Two-dimensional Be³⁺, 0.02 bohr off the centre of a cavity of radius 0.1: a lower bound from the local energy, built term by term

An electron moves in the xz plane at distance a from a nucleus A of charge 4, fixed on the z axis at z = −0.01. Its distance from the point B on that axis at z = 0.01 is b, and a hard wall confines it to b ≤ 0.1. E is the ground-state energy. In atomic units
  H = −∇²/2 + V, with V = −4/a.
A large variational calculation gives E ≈ 145.824 (computed). The task is to prove a lower bound without a basis set.

The configurations are |a − b| ≤ 0.02 ≤ a + b with b ≤ 0.1. Let c = (a² + b² − 0.0004)/(2ab), the cosine of the angle between the directions to A and B. The lowest state is unique and has no nodes, so it is a function of a and b. With Δ = ∇²,
  |∇a|² = 1, |∇b|² = 1, ∇a·∇b = c, Δa = 1/a, Δb = 1/b.

The local energy of φ = exp(−S) is
  W = Hφ/φ = V + ΔS/2 − |∇S|²/2.
For any state ψ of this form, integration by parts gives ⟨ψ|H − W|ψ⟩ = ∫|∇ψ − ψ∇φ/φ|²/2 ≥ 0, so E ≥ inf W (Barta's inequality). Here S must be finite inside the region. It may have cusps, but no kink across a line, which would add a delta function to W. W is concave in the coefficients of S, so optimizing them is a convex problem with one constraint for each configuration, and only a few constraints are active. Adding a multiple of f to S changes W at the rate Δf/2 − ∇S·∇f. It can raise the best bound by at most its coefficient times the sum of these rates, weighted by the active constraints' Lagrange multipliers. Limits are for ε → 0⁺. Where W diverges, the constraint is that its leading coefficient is not negative, and the rates are those of that coefficient. The rates use the printed coefficients. Multipliers and optimized values are only computed. The multipliers add up to 1, apart from those where W diverges, and negligible ones are left out. “Proved” means that W ≥ the bound, with its denominators cleared, was verified rigorously for all configurations by Bernstein subdivision. Proved bounds are rounded down, and the gaps and their percentages come from the bounds and E as printed.

Start with S = αa + β ln(0.01 − b²), for which
  W = (α − 8)/(2a) − α²/2 − 2β/(0.01 − b²) + 2αβbc/(0.01 − b²) − 2(β² + β)b²/(0.01 − b²)².
With β = −1 and α = 8, E ≥ 127.9 is proved, which leaves a gap of 18 to the computed E.
At the optimum, the active constraints are:
  (1) a = 0.03, b = 0.05 (on the axis, on the side of A): multiplier 1
  (2) a = 0.08, b = 0.1 − ε (at the wall, on the axis, on the side of A): ε²W → −β²/2 − β/2, multiplier 140
  (3) a = ε, b = 0.02 + ε (at A): εW → α/2 − 4, multiplier 9.3
Constraint (1) lies on a = b − 0.02, where
  W = −200β/(1 − 100b²) − 20000βb²/(1 − 100b²)² + 25(α − 8)/(50b − 1) − (α − 200βb/(1 − 100b²))²/2.

Each new term comes from a scan of simple ones, with constants sized from the variational wave function. Every candidate in turn is added, with all the coefficients roughly optimized, and one is picked by how much of the gap it closes, with a penalty for a long Δf. The other candidates shown are sampled afterwards, favouring those that gain, but leaving out any that beat it or nearly tie. Pairs of the candidates shown are tried too, though some may be skipped. A pair is kept only if it looks clearly better than those tried that include the term picked and have no tiny coefficient. The search also tries dropping a term that it added earlier, or changing any constant in it. These tries are reported only when they are adopted.

Round 1. About 35 candidates are tried for a term γf, including these:
  f = b, Δf = 1/b. It makes εW → γ/2 at a = 0.02 + ε, b = ε, so γ ≥ 0.
  f = ln(13/1000 − b²), Δf = −4/(13/1000 − b²) − 4b²/(13/1000 − b²)².
  f = b⁴, Δf = 16b².
One more from the sample is left out, because its weighted sum of rates is unreliable.
With all the coefficients optimized again:
  f | rates at (1), (2), (3) | weighted sum | best γ | bound
  b | −11, 0, 0 | −11 | no gain (meaning under about 1% of what is left to gain)
  ln(13/1000 − b²) | −33, 0, 0 | −33 | −0.027 | 128.5
  b⁴ | 0.0093, 0, 0 | 0.0093 | 1100 | 134.7
Keep b⁴, so that S = αa + β ln(0.01 − b²) + γb⁴.
With γ = 1000, β = −0.97 and α = 8, E ≥ 134.6 is proved, which leaves a gap of 11.
At the optimum, the active constraints are:
  (1) a = 0.02, b = 0.04 (on the axis, on the side of A): multiplier 0.77
  (2) a = 0.06, b = 0.04 (on the axis, on the side of B): multiplier 0.13
  (3) a = 0.062, b = 0.082 (on the axis, on the side of A): multiplier 0.1
Constraint (2) lies on a = 0.02 + b, where
  W = 8γb² + 25(α − 8)/(1 + 50b) − 200β/(1 − 100b²) − 20000βb²/(1 − 100b²)² − (α + 4γb³ − 200βb/(1 − 100b²))²/2.

Round 2. About 35 candidates are tried for a term δf, including these:
  f = ln(13/1000 + a² − b²), Δf = −1600/(13 + 1000a² − 1000b²)².
  f = b²/(0.05 + a)², Δf = 4/(0.05 + a)² − 2b²/(a(0.05 + a)³) − 8bc/(0.05 + a)³ + 6b²/(0.05 + a)⁴.
  f = ln(13/1000 − b²).
  f = ln(1/2000 + b²), Δf = 4/(1/2000 + b²) − 4b²/(1/2000 + b²)².
  f = ab⁴, Δf = 16ab² + b⁴/a + 8b³c.
With all the coefficients optimized again:
  f | rates at (1), (2), (3) | weighted sum | best δ | bound
  ln(13/1000 + a² − b²) | 54, −50, 220 | 57 | no gain
  b²/(0.05 + a)² | −210, −16, −230 | −190 | −0.038 | 138.1
  ln(13/1000 − b²) | −77, −77, 880 | 19 | 0.053 | 135.2
  ln(1/2000 + b²) | −440, −440, −1300 | −530 | −0.0060 | 137.6
  ab⁴ | 0.00044, 0.00073, −0.0048 | −0.000046 | no gain
Keep b²/(0.05 + a)², so that S = αa + β ln(0.01 − b²) + γb⁴ + δb²/(0.05 + a)².
With δ = −0.04, γ = 800, β = −0.992 and α = 7.8, E ≥ 137.8 is proved, which leaves a gap of 8.0.
At the optimum, the active constraints are:
  (1) a = 0.0554, b = 0.0354 (on the axis, on the side of B): multiplier 0.94
  (2) a = 0.0018, b = 0.0182 (between A and B): multiplier 0.03
  (3) a = 0.111, b = 0.091 (on the axis, on the side of B): multiplier 0.03

Round 3. About 35 candidates are tried for a term ηf, including these:
  f = a³b², Δf = 4a³ + 9ab² + 12a²bc.
  f = b⁴/(0.01 + a), Δf = 16b²/(0.01 + a) − b⁴/(a(0.01 + a)²) − 8b³c/(0.01 + a)² + 2b⁴/(0.01 + a)³.
  f = ln(0.04 + a² − b²), Δf = −1/(1 + 25a² − 25b²)².
  f = ln(1/2000 + b²).
With all the coefficients optimized again:
  f | rates at (1), (2), (3) | weighted sum | best η | bound
  a³b² | 0.00093, 0.0000023, −0.050 | −0.00063 | no gain
  b⁴/(0.01 + a) | 0.077, 0.26, −2.0 | 0.020 | 43 | 138.6
  ln(0.04 + a² − b²) | −16, −5.3, −100 | −18 | −0.16 | 139.7
  ln(1/2000 + b²) | −310, 1700, −2400 | −310 | −0.0027 | 138.8
Keep ln(0.04 + a² − b²), so that S = αa + β ln(0.01 − b²) + γb⁴ + δb²/(0.05 + a)² + η ln(0.04 + a² − b²).
With η = −0.16, δ = −0.045, γ = 700, β = −0.993 and α = 7.81, E ≥ 139.4 is proved, which leaves a gap of 6.4.
At the optimum, the active constraints are:
  (1) a = 0.054, b = 0.034 (on the axis, on the side of B): multiplier 0.61
  (2) a = 0.029, b = 0.049 (on the axis, on the side of A): multiplier 0.29
  (3) a = 0.0042, b = 0.0158 (between A and B): multiplier 0.07
  (4) a = 0.069, b = 0.089 (on the axis, on the side of A): multiplier 0.03

Round 4. About 30 candidates are tried for a term ζf, including these:
  f = ln(1/2000 + b²).
  f = ln(13/1000 + a² − b²).
  f = a², Δf = 4.
  f = ab², Δf = 4a + b²/a + 4bc.
The rates are left out, because not all their weighted sums are reliable.
With all the coefficients optimized again:
  f | best ζ | bound
  ln(1/2000 + b²) | −0.0021 | 140.2
  ln(13/1000 + a² − b²) | 1.5 | 141.3
  a² | 0.90 | 139.8
  ab² | 40 | 140.8
Keep ln(13/1000 + a² − b²), so that S = αa + β ln(0.01 − b²) + γb⁴ + δb²/(0.05 + a)² + η ln(0.04 + a² − b²) + ζ ln(13/1000 + a² − b²).
With ζ = 1.4, η = −4.55, δ = −0.054, γ = 700, β = −0.9967 and α = 7.98, E ≥ 141.1 is proved, which leaves a gap of 4.7.
At the optimum, the active constraints are:
  (1) a = 0.044, b = 0.024 (on the axis, on the side of B): multiplier 0.55
  (2) a = 0.0255, b = 0.0455 (on the axis, on the side of A): multiplier 0.36
  (3) a = 0.0085, b = 0.0115 (between A and B): multiplier 0.05
  (4) a = 0.044, b = 0.037 (on the side of B): multiplier 0.03
  (5) a = 0.0915, b = 0.0933 (on the side of A): multiplier 0.01

Round 5. About 30 candidates are tried for a term κf, including these:
  f = a⁴, Δf = 16a².
  f = a³, Δf = 9a.
  f = ln(0.1 + a), Δf = 1/(a(0.1 + a)) − 1/(0.1 + a)².
  f = ab².
With all the coefficients optimized again:
  f | rates at (1), (2), (3), (4), (5) | weighted sum | best κ | bound
  a⁴ | 0.011, 0.0039, 0.00056, 0.010, −0.39 | 0.0039 | 200 | 141.6
  a³ | 0.13, 0.077, 0.037, 0.11, −3.4 | 0.070 | 31 | 142.3
  ln(0.1 + a) | −31, −29, 450, −52, −770 | −14 | −0.081 | 142.1
  ab² | 0.11, 0.098, 0.0021, 0.098, −3.5 | 0.064 | 47 | 142.8
Keep ab², so that S = αa + β ln(0.01 − b²) + γb⁴ + δb²/(0.05 + a)² + η ln(0.04 + a² − b²) + ζ ln(13/1000 + a² − b²) + κab².
With κ = 50, ζ = 0.9, η = −2.87, δ = −0.044, γ = 300, β = −0.996 and α = 7.871, E ≥ 142.7 is proved, which leaves a gap of 3.1.
At the optimum, the active constraints are:
  (1) a = 0.026, b = 0.046 (on the axis, on the side of A): multiplier 0.37
  (2) a = 0.058, b = 0.046 (on the side of B): multiplier 0.24
  (3) a = 0.056, b = 0.036 (on the axis, on the side of B): multiplier 0.21
  (4) a = 0.006, b = 0.014 (between A and B): multiplier 0.11
  (5) a = 0.087, b = 0.084 (on the side of B): multiplier 0.07

Round 6. Try other constants in the term b²/(0.05 + a)², written as b²/(k + a)²:
  k = 0.01: 137.59
  k = 0.02: 139.66
  k = 0.1: 143.63
  k = 0.3: 140.43
Keep k = 0.1, so that S = αa + β ln(0.01 − b²) + γb⁴ + δb²/(0.1 + a)² + η ln(0.04 + a² − b²) + ζ ln(13/1000 + a² − b²) + κab².
With κ = 90, ζ = 0.6, η = −2.06, δ = −0.206, γ = −50, β = −1 and α = 8.02, E ≥ 143.5 is proved, which leaves a gap of 2.3.
At the optimum, the active constraints are:
  (1) a = 0.02, b = 0.04 (on the axis, on the side of A): multiplier 0.45
  (2) a = 0.028, b = 0.008 (on the axis, on the side of B): multiplier 0.36
  (3) a = 0.0862, b = 0.0735 (on the side of B): multiplier 0.19
  (4) a = 0.08, b = 0.1 − ε (at the wall, on the axis, on the side of A): ε²W → −β²/2 − β/2, multiplier 110

Round 7. About 25 candidates are tried for a term νf, including these:
  f = ln(1/500 + a²), Δf = 4/(1/500 + a²) − 4a²/(1/500 + a²)².
  f = ln(1/200 + a²), Δf = 800/(1 + 200a²)².
  f = ln(1/200 + b²), Δf = 800/(1 + 200b²)².
  f = a³.
With all the coefficients optimized again:
  f | rates at (1), (2), (3), (4) | weighted sum | best ν | bound
  ln(1/500 + a²) | 410, 330, −690, 0 | 170 | 0.0081 | 144.59
  ln(1/200 + a²) | 220, 210, −490, 0 | 82 | 0.019 | 144.57
  ln(1/200 + b²) | 22, 360, −480, 0 | 48 | 0.018 | 143.98
  a³ | 0.069, 0.10, −0.51, 0 | −0.030 | −52 | 144.78
Keep a³, so that S = αa + β ln(0.01 − b²) + γb⁴ + δb²/(0.1 + a)² + η ln(0.04 + a² − b²) + ζ ln(13/1000 + a² − b²) + κab² + νa³.
With ν = −50, κ = 154, ζ = 0.34, η = −1.17, δ = −0.165, γ = −127, β = −1 and α = 7.85, E ≥ 144.74 is proved, which leaves a gap of 1.1.

In all, S = 7.85a − ln(0.01 − b²) − 127b⁴ − 0.165b²/(0.1 + a)² − 1.17 ln(0.04 + a² − b²) + 0.34 ln(0.013 + a² − b²) + 154ab² − 50a³
gives E ≥ 144.74. The gap is 6.0% of the first one. Optimized, all the terms give 144.78, and leaving out one that was added earlier would give:
  without b⁴: 144.25
  without b²/(0.1 + a)²: 138.4
  without ln(0.04 + a² − b²): 143.4
  without ln(13/1000 + a² − b²): 143.6
  without ab²: 141.7